Using the spin of an open shell in a 2-RDM bound: the out-of-plane π and unpaired electrons of triplet cyanoacetylene with its C1–C2 bond stretched to 2.95 Å

Triplet cyanoacetylene (C₃HN, SMILES C#CC#N, with its heavy atoms numbered from the left), with its C1–C2 bond stretched from 1.28 to 2.95 Å. It lies in the xy plane. Bond lengths in Å: C3–N 1.18. We keep 6 electrons in 6 delocalized ROHF/6-31G* orbitals of the triplet, named by their main parts, and freeze the other 20. Filled in the mean field: 1 = πz(C3–N), 2 = pz(C1). Half filled: 3 = sp(C1), 4 = p(C2) − p(N). Empty: 5 = pz(C2) + πz*(C3–N), 6 = pz(C2) − πz*(C3–N).

H = Σ h_pq E_pq + ½ Σ (pq|rs)(E_pq E_rs − δ_qr E_ps), where E_pq = a_p†a_q + b_p†b_q, and a and b annihilate up and down electrons. Our bounds are for this finite model, defined by these rounded integrals, with h_pq = h_qp, (pq|rs) = (qp|rs) = (rs|pq) and all others zero. Repulsion integrals under 2 were replaced by their mean field. All energies are in millihartree.
h11 = −1692, h22 = −1725, h33 = −1905, h44 = −1573, h55 = −1490, h66 = −1237, h12 = −3, h15 = −69, h16 = 38, h25 = 12, h26 = 5, h34 = 50, h56 = −54
(11|11) = 484, (11|22) = 116, (11|33) = 127, (11|44) = 321, (11|55) = 370, (11|66) = 454, (22|22) = 549, (22|33) = 495, (22|44) = 168, (22|55) = 149, (22|66) = 133, (33|33) = 580, (33|44) = 191, (33|55) = 166, (33|66) = 147, (44|44) = 468, (44|55) = 406, (44|66) = 371, (55|55) = 442, (55|66) = 413, (66|66) = 471
(14|14) = 6, (15|15) = 91, (16|16) = 99, (23|23) = 50, (24|24) = 2, (25|25) = 2, (34|34) = 20, (45|45) = 18, (46|46) = 9, (56|56) = 140
(11|12) = −7, (11|15) = −44, (11|16) = −36, (11|25) = 12, (11|26) = 2, (11|34) = 33, (11|56) = −84, (22|12) = 5, (22|15) = 19, (22|25) = −24, (22|26) = −9, (22|34) = −56, (22|56) = 31, (33|12) = 5, (33|15) = 23, (33|25) = −20, (33|26) = −6, (33|34) = −67, (33|56) = 36, (44|15) = 54, (44|25) = 12, (44|26) = 7, (44|34) = 45, (44|56) = 77, (55|15) = 16, (55|16) = 29, (55|25) = 15, (55|26) = 6, (55|34) = 40, (55|56) = 39, (66|12) = −5, (66|15) = −10, (66|16) = −29, (66|25) = 13, (66|26) = 4, (66|34) = 37, (66|56) = −32
(12|15) = 4, (12|56) = 6, (14|45) = 4, (14|46) = 5, (15|16) = −51, (15|26) = 5, (15|34) = 5, (15|56) = 97, (16|25) = 2, (16|26) = −2, (16|56) = −16, (23|24) = −9, (23|35) = −3, (25|34) = 5, (26|34) = 2, (26|56) = 6, (34|56) = 6, (35|45) = 3, (45|46) = 8

How cheaply can we narrow the window on the energy E of the lowest triplet, and how much comes from its spin alone? The variational 2-RDM (two-electron reduced density matrix) lower bound, or bootstrap, is a semidefinite program. Its unknowns are the one- and two-body moments (expectation values), and it minimizes ⟨H⟩ under conditions that the true state meets. The moments that it finds, the minimizer, need not be those of any state. They can be taken real, and averaged over spin rotations and the changes of orbitals' signs that leave H unchanged. For an open shell, averaging over rotations makes the program smaller but the bound weaker. We start with the sum rules ⟨N⟩ = 6, ⟨E_pq N⟩ = 6⟨E_pq⟩ and ⟨S²⟩ = 2, and with ⟨O†O⟩ ≥ 0 for every O that removes two electrons (the P condition), adds two (Q) or moves one (G). Our plan from the start is to take the state with Sz = S in place of the average over rotations. In the first step we compare that with some cheap conditions, and then we set a target for the gap. At each later step we try further conditions, going on to larger ones, up to a limit, if none gains much. We shortlist them by their results, and from that list keep the cheapest that meets the target, or else the cheapest that gains at least two thirds as much as the best.

For orbital 1, say, α1 = a1†a1, β1 = b1†b1, α1′ = 1 − α1, n1 = E11, m1 = 2 − n1, q1 = n1 − 1, S1 is its spin, and z1, s1 and d1 project on zero, single and double occupation. A configuration lists the number of electrons in each orbital. The upper bound comes from a trial state, here the lowest triplet eigenvector, at −6618.720. Its main configurations, with their weights rounded down, are 212100 94.2%, 012120 1.8%, 211200 1.7%, 012111 1.1%, 012102 0.65%, 112110 0.11%. Numbers are computed in floating point unless they are called proved. Proved bounds are rounded outwards. Unproved energies and gains can be off by 1 in their last digit, as we round them so that they add up. Working uses the printed numbers, an expectation value given without working uses the unrounded moments, and a 0 may be a small number rounded.

Step 1. P, Q and G give −6623.654, which leaves a gap of 4.934. We show a few of the moments, rounded, in units of 10⁻⁴. We mostly pick ones that differ a lot from the trial state's, or that a test below depends on.
moment | meaning | trial state | minimizer
n5 | electrons in orbital 5 | 508 | 2001
q4 | excess electrons in orbital 4 | 179 | −562
m1n5 | holes in πz(C3–N) times electrons in orbital 5 | 992 | 1362
m1n6 | holes in πz(C3–N) times electrons in orbital 6 | 520 | 810
q2m3 | excess electrons in pz(C1) times holes in sp(C1) | 0 | 377
q2n5 | excess electrons in pz(C1) times electrons in orbital 5 | −6 | 453
E61 | an electron from πz(C3–N) to orbital 6 | 306 | 472
Against the trial state, the minimizer changes the terms of H that move no electrons by +15.79. Among the others, it saves most on moving an electron from πz(C3–N) to orbital 6 (−11.29), then a pair from πz(C3–N) to orbital 6 (−5.14), then an electron from sp(C1) to orbital 4 (−4.02).

To find the numbered tests, we scan thousands of simple inequalities at the minimizer, and pick a few that it breaks, favouring short ones with a large estimated gain.

(1) An odd number of electrons in orbitals 1, 5 and 6 leaves a net spin. With Y = m1 − n5 − n6 + 1 and T = S1 + S5 + S6, Y + 2Tz is odd, so its square is at least 1, and averaging over rotations gives 3Y² + 4T² ≥ 3.
⟨Y²⟩ = ⟨1 + 3 m1 − n5 − n6 + 2 z1 + 2 d5 + 2 d6 − 2 m1n5 − 2 m1n6 + 2 n5n6⟩ = 10000 + 3(864) − 2001 − 423 + 2(408) + 2(234) + 2(149) − 2(1362) − 2(810) + 2(309) = 8024
⟨T²⟩ = ⟨¾ s1 + ¾ s5 + ¾ s6 + 2 S1·S5 + 2 S1·S6 + 2 S5·S6⟩ = ¾(48) + ¾(1534) + ¾(125) + 2(−76) + 2(−20) + 2(−65) ≈ 958
⟨3Y² + 4T² − 3⟩ = 3(8024) + 4(958) − 30000 = −2096, which is impossible. The trial state gives 47.

(2) An orbital that is empty or doubly occupied acts as a spin ½ (Anderson's pseudospin), which adding a pair flips. W = ¼[(n2 − 1)(n5 − 1) − (E25² + E52²)] is a product of the pseudospins of pz(C1) and orbital 5. It is ¼ or −¾ if neither is singly occupied, and otherwise 0. So W ≤ ¼(1 − s2).
⟨¼(1 − s2) − W⟩ = ⟨¼ + ¼ q2 − ¼ s2 − ¼ q2n5 + ½ E52²⟩ = 2500 + ¼(−403) − ¼(9580) − ¼(453) + ½(−18) = −118, which is impossible. The trial state gives 1.9.

(3) X = m3 − q2, or 3 less the electrons in pz(C1) and sp(C1), takes integer values, so X² ≥ X.
⟨X⟩ = ⟨m3 − q2⟩ = 595 − (−403) = 998
⟨X²⟩ = ⟨1 + m3 − s2 + 2 z3 − 2 q2m3⟩ = 10000 + 595 − 9580 + 2(42) − 2(377) = 345
⟨½X(X − 1)⟩ = ½(345) − ½(998) = −326.5, which is impossible. The trial state gives 1.4.

Erdahl's T1 condition is ⟨O†O + OO†⟩ ≥ 0 for any sum O of products of three annihilators. The three-body terms cancel. T2 is like T1, but for products of a creator followed by two annihilators. T2′ extends T2 by letting each of its two squares add its own single annihilators, on any of the same orbitals, to O. Braces limit O to some orbitals. Three sets in braces give the orbitals for each of O's three factors. We can ask that a few orbitals have a positive reduced density matrix, with only the electron numbers and spins that the other orbitals can complete. Its higher moments are new unknowns, shared with any other condition on those orbitals.
A condition's cost is its number of Lagrange multipliers: one for an equation or inequality, and r(r + 1)/2 for each spin block with r rows, which makes 2034 for P, Q and G. Its least eigenvalue is that of its matrix at the current minimizer, in the moments' units, with a row for each distinct product of operators. Its gain is the rise in the bound when we add it and solve again. A density matrix has a row for each allowed state. Higher moments are chosen to make the least eigenvalue as large as possible, even where kept conditions share them.
Instead of averaging over rotations, we can take the member |ψ⟩ of the multiplet with Sz = S. Its up and down moments are then separate unknowns, the sum rules say that N↑ − 4, N↓ − 2 and S₊ = Σ a_p†b_p annihilate it, and each block has one change in Sz instead of one spin.
To search for good orbitals for a type of condition, we estimate the gains of many choices, solve with up to three of the most promising, and list the best. Other candidates may just take the orbitals of a numbered test. In all we solve with 18 conditions, and list 11.
condition | cost | least eigenvalue | gain
(1) alone | 1 | – | 1.341
(3) alone | 1 | – | 2.290
(2) alone | 1 | – | 0.078
density matrix of {2,5} | 15 | −59 | 0.079
(3) for every choice of orbitals | 15 | – | 2.290
(1) for every choice of orbitals | 20 | – | 1.341
T2 on {1,4,5,6}†{1,5}{1,6} | 484 | −77 | 1.412
T1 on {1,2,3,5,6} | 875 | −213 | 3.685
T1 on {2,6}{1,2,4,5}{1,3,4,5,6} | 1264 | −213 | 3.455
T2′ on {1,4,5,6}†{1,5}{1,4,5,6} | 1806 | −152 | 2.919
P, Q and G for Sz = S | 5772 | – | 4.530
Taking Sz = S gains most in this table, but we put a low cap on the others' cost. Adding all of T1 instead would gain 4.517 at a cost of 2695. As planned, we take Sz = S from now on, and the gap falls to 0.404. We set a target of 0.03.

Step 2. The unit is now 10⁻⁵.
moment | meaning | trial state | minimizer
q4 | excess electrons in orbital 4 | 1786 | 1129
q2m3 | excess electrons in pz(C1) times holes in sp(C1) | 3 | 162
α4 − β4 | spin density of orbital 4 | 98162 | 97478
α5 − β5 | spin density of orbital 5 | 65 | 651
E65q2 | an electron from orbital 5 to orbital 6, times excess electrons in pz(C1) | −16 | 73

The negative eigenvalues of the whole T1 matrix, over spin orbitals, add up to −2486 in those units, with most weight on products of the orbitals 156 (16%), 155 (6%), 356 (6%) and 116 (5%). Those of T2 add up to −9262, led by 5†16 (5%), 6†16 (4%), 1†15 (4%) and 1†16 (4%).

(4) This tests the amplitude for moving an electron from orbital 5 to orbital 6 with the T2 operators u = b5†a2b2, v = b6†a2b2 and w = β5a2, writing (u,v) for ⟨u†v + vu†⟩.
(u,u) = ⟨α2β2β5′ + α2′β2′β5⟩ = ⟨β5 + α2β2 − α2β5 − β2β5⟩ = 2673 + 47 − 2668 − 75 = −23, which is already impossible
(v,v) = ⟨α2β2β6′ + α2′β2′β6⟩ = ⟨β6 + α2β2 − α2β6 − β2β6⟩ = 1406 + 47 − 1395 − 55 = 3
(w,w) = ⟨α2β5 + α2′β5⟩ = ⟨β5⟩ = 2673
(u,v) = ⟨b6†b5 − b6†b5α2 − b6†b5β2⟩ = −1691 − (−1689) − 43 = −45
(u,w) = ⟨−b5†b2α2⟩ = −137
(v,w) = ⟨−b6†b2β5⟩ = −4
For O = 15u + 11v + w, (O,O) = 225(−23) + 121(3) + 2673 + 330(−45) + 30(−137) + 22(−4) = −21187, which is impossible. The trial state gives 4500.

(5) This tests the amplitude for moving an electron from pz(C1) to orbital 5 with the T1 operators u = a2b2b3 and v = a2b3b5.
(u,u) = ⟨α2β2β3 + α2′β2′β3′⟩ = ⟨β3′ + α2β2 − α2β3′ − β2β3′⟩ = 2133 + 47 − 2127 − 162 = −109, which is already impossible
(v,v) = ⟨α2β3β5 + α2′β3′β5′⟩ = ⟨β3′ − α2β3′ + α2β5 − β3′β5⟩ = 2133 − 2127 + 2668 − 302 = 2372
(u,v) = ⟨−b5†b2α2 + b5†b2β3′⟩ = −137 + 14 = −123
For O = 14u + v, (O,O) = 196(−109) + 2372 + 28(−123) = −22436, which is impossible. The trial state gives 1947.

(6) X = α2 + β2 + α3′ − β3′ takes integer values, so X(X − 1) ≥ 0.
⟨½X(X − 1)⟩ = ⟨β3′ + α2β2 + α2α3′ + β2α3′ − α2β3′ − β2β3′ − α3′β3′⟩ = 2133 + 47 + 19 + 6 − 2127 − 162 − 10 = −94, which is impossible. The trial state gives 15.9. Mixing in 94/109.9 ≈ 86% of the trial state would repair it, so alone it can close at most that much of the gap.

Spin-resolved P, Q and G count only the part of O|ψ⟩ whose spin equals its Sz = M ≥ 0. With O′ = [S₊, O] and O″ = [S₊, O′], its squared norm is ⟨O†O⟩ − ⟨O′†O′⟩/(2M + 2) + ⟨O″†O″⟩/(2(2M + 2)(2M + 3)). The Brillouin conditions are ⟨[H, E_pq]⟩ = 0, which holds in any eigenstate.
We solve with 15 conditions, and list 12.
condition | cost | least eigenvalue | gain
(6) alone | 1 | – | 0.026
(5) with any coefficients | 3 | −115 | 0.087
Brillouin conditions | 15 | – | 0.000
density matrix of {2,3} | 26 | – | 0.084
T2 on {2,5} | 116 | −34 | 0.006
(4) for every choice of orbitals | 120 | – | 0.019
T1 on {1,6}{5,6}{1,2,5} | 400 | −155 | 0.339
T1 on {1,2,5,6} | 620 | −157 | 0.341
spin-resolved P | 906 | −12 | 0.014
spin-resolved Q | 906 | −4.6 | 0.003
T2 on {1,5,6} | 1422 | −167 | 0.216
spin-resolved G | 3960 | −64 | 0.087
Nothing comes from the Brillouin conditions, since P, Q and G are the same in any orbitals, so that no rotation of the minimizer can lower its energy. We keep T1 on {1,6}{5,6}{1,2,5}, and the gap falls to 0.065.

Step 3.
moment | meaning | trial state | minimizer
n5 | electrons in orbital 5 | 5077 | 5240
q4n5 | excess electrons in orbital 4 times electrons in orbital 5 | 88 | −50
α4 − β4 | spin density of orbital 4 | 98162 | 98050
α5 − β5 | spin density of orbital 5 | 65 | 176
E61 | an electron from πz(C3–N) to orbital 6 | 3060 | 3064

The negative eigenvalues of T1 add up to −409, led by 156 (8%), 146 (7%), 136 (7%) and 155 (6%). Those of T2 add up to −1835, led by 1†36 (5%), 1†14 (4%), 6†16 (3%) and 5†16 (3%).

(7) This tests the amplitude for moving an electron from sp(C1) to orbital 4 with the T2 operators u = b3†a4a5, v = b1†a1a6, w = b4†a4a5 and x = b3†a1a4.
(u,u) = ⟨β3′α4α5 + β3α4′α5′⟩ = ⟨1 − β3′ − α4 − α5 + β3′α4 + β3′α5 + α4α5⟩ = 27
(v,v) = ⟨α1β1′α6 + α1′β1α6′⟩ = ⟨α1′ − α1′β1′ − α1′α6 + β1′α6⟩ = 38
(w,w) = ⟨α4β4′α5 + α4′β4α5′⟩ = ⟨β4 − α4β4 + α4α5 − β4α5⟩ = 2526
(x,x) = ⟨α1β3′α4 + α1′β3α4′⟩ = ⟨α1′ − α1′β3′ − α1′α4 + β3′α4⟩ = 1696
(u,v) = 0
(u,w) = ⟨b4†b3 − b4†b3α4 − b4†b3α5⟩ = 324
(u,x) = ⟨a5†a1 − a5†a1β3′ − a5†a1α4⟩ = −65
(v,w) = 0
(v,x) = ⟨−a6†b3†b1a4⟩ = 144
(w,x) = ⟨a5†b3†b4a1⟩ = 150
For O = 16u − 3v − 2w + x, (O,O) = 256(27) + 9(38) + 4(2526) + 1696 − 96(0) − 64(324) + 32(−65) + 12(0) − 6(144) − 4(150) = −5226, which is impossible. The trial state gives 2951. So alone it can close at most 5226/8177 ≈ 64% of the gap.

We solve with 14 conditions, and list 11.
condition | cost | least eigenvalue | gain
(7) alone | 1 | – | 0.004
(7) with any coefficients | 10 | −19 | 0.005
Brillouin conditions | 15 | – | 0.000
T1 on {1,2,3} | 92 | −15 | 0.009
T1 on {1,2,5,6} | 620 | −2.8 | 0.002
spin-resolved P | 906 | −4.0 | 0.004
spin-resolved Q | 906 | −2.3 | 0.000
T1 on {2,5}{3,4}{1,2,5,6} | 1300 | −25 | 0.031
T2 on {1,5,6} | 1422 | −10 | 0.009
T2 on {3,4}†{3,4}{1,5,6} | 1488 | −36 | 0.012
spin-resolved G | 3960 | −24 | 0.022
The last addition has cut the gain of T1 on {1,2,5,6} from 0.341 to 0.002. We keep T1 on {2,5}{3,4}{1,2,5,6}, and the gap falls to 0.034.

Step 4.
moment | meaning | trial state | minimizer
m3 | holes in sp(C1) | 1792 | 1815
α4 − β4 | spin density of orbital 4 | 98162 | 98130
α5 − β5 | spin density of orbital 5 | 65 | 115
S4·S5 | spin correlation of orbital 4 and orbital 5 | −11 | 15
E51E43 | electrons from πz(C3–N) to orbital 5 and from sp(C1) to orbital 4 | 176 | −310
Against the trial state, the minimizer changes the terms of H that move no electrons by +0.073. Among the others, it saves most on moving two electrons from πz(C3–N) and sp(C1) to orbitals 4 and 5 (−0.049), then an electron from πz(C3–N) to orbital 6 (−0.046), then two electrons from sp(C1) and orbital 4 to orbital 5 (−0.029).

The negative eigenvalues of T1 add up to −151, led by 146 (10%), 156 (9%), 136 (8%) and 155 (8%). Those of T2 add up to −699, led by 1†36 (6%), 6†16 (4%), 6†14 (4%) and 1†14 (4%).

(8) This tests the amplitude for moving two electrons from pz(C1) and sp(C1) to πz(C3–N) and orbital 4 with the T1 operators u = b2a3b3, v = a3b4b5, w = b2b3a4 and x = b1a3b4.
(u,u) = ⟨β2α3β3 + β2′α3′β3′⟩ = ⟨β2 − β2α3′ − β2β3′ + α3′β3′⟩ = 30 − 11 − 14 + 5 = 10
(v,v) = ⟨α3β4β5 + α3′β4′β5′⟩ = ⟨α3′ − α3′β4 − α3′β5 + β4β5⟩ = 12 − 1 − 0 + 43 = 54
(w,w) = ⟨β2β3α4 + β2′β3′α4′⟩ = ⟨β3′ − β2β3′ + β2α4 − β3′α4⟩ = 1804 − 14 + 21 − 1776 = 35
(x,x) = ⟨β1α3β4 + β1′α3′β4′⟩ = ⟨β4 + β1′α3′ − β1′β4 − α3′β4⟩ = 1804 + 7 − 88 − 1 = 1722
(u,v) = ⟨−b4†b5†b3b2⟩ = −12
(u,w) = ⟨−a4†a3β2 + a4†a3β3′⟩ = −(−1) + (−8) = −7
(u,x) = ⟨b1†b4†b3b2⟩ = 135
(v,w) = 0
(v,x) = ⟨−b5†b1α3′ + b5†b1β4⟩ = −0 + 8 = 8
(w,x) = 0
For O = 12u + 3v + 2w − x, (O,O) = 144(10) + 9(54) + 4(35) + 1722 + 72(−12) + 48(−7) − 24(135) + 12(0) − 6(8) − 4(0) = −700, which is impossible. The trial state gives 185. So alone it can close at most 700/885 ≈ 79% of the gap.

We solve with 12 conditions, and list 9.
condition | cost | least eigenvalue | gain
(8) alone | 1 | – | 0.003
(8) with any coefficients | 10 | −4.8 | 0.003
T1 on {3,4,5} | 92 | −1.7 | 0.000
T1 on {4}{1,5}{2,5,6} | 302 | −8.1 | 0.009
density matrices of all pairs | 390 | – | 0.000
spin-resolved P | 906 | −0.66 | 0.001
spin-resolved Q | 906 | −1.3 | 0.000
T2 on {1,5,6} | 1422 | −2.2 | 0.001
spin-resolved G | 3960 | −5.3 | 0.008
We keep T1 on {4}{1,5}{2,5,6}, and the gap falls to 0.025.

That meets the target. All three spin-resolved conditions, in place of our additions, would leave 0.308. Leaving out each addition in turn would lose 0.120, 0.010 and 0.009. For comparison, P, Q and G for Sz = S would leave 0.006 with all of T1 at a cost of 8610, or 0.000 with all of T2′ at a cost of 109632.

For the conditions that we kept, the Lagrange multipliers write H as a constant plus terms with nonnegative expectation values (a sum-of-squares certificate, too long to print). Rounding them and the trial state, checking in exact arithmetic and rounding the result outwards proves −6618.746 ≤ E ≤ −6618.720.
Evaluating the certificate in the trial state shows where the remaining gap is, rounded so as to add up: 0.006 in P, 0.002 in Q, 0.011 in G, 0.004 in T1 on {1,6}{5,6}{1,2,5}, 0.001 in T1 on {2,5}{3,4}{1,2,5,6} and 0.001 in T1 on {4}{1,5}{2,5,6}.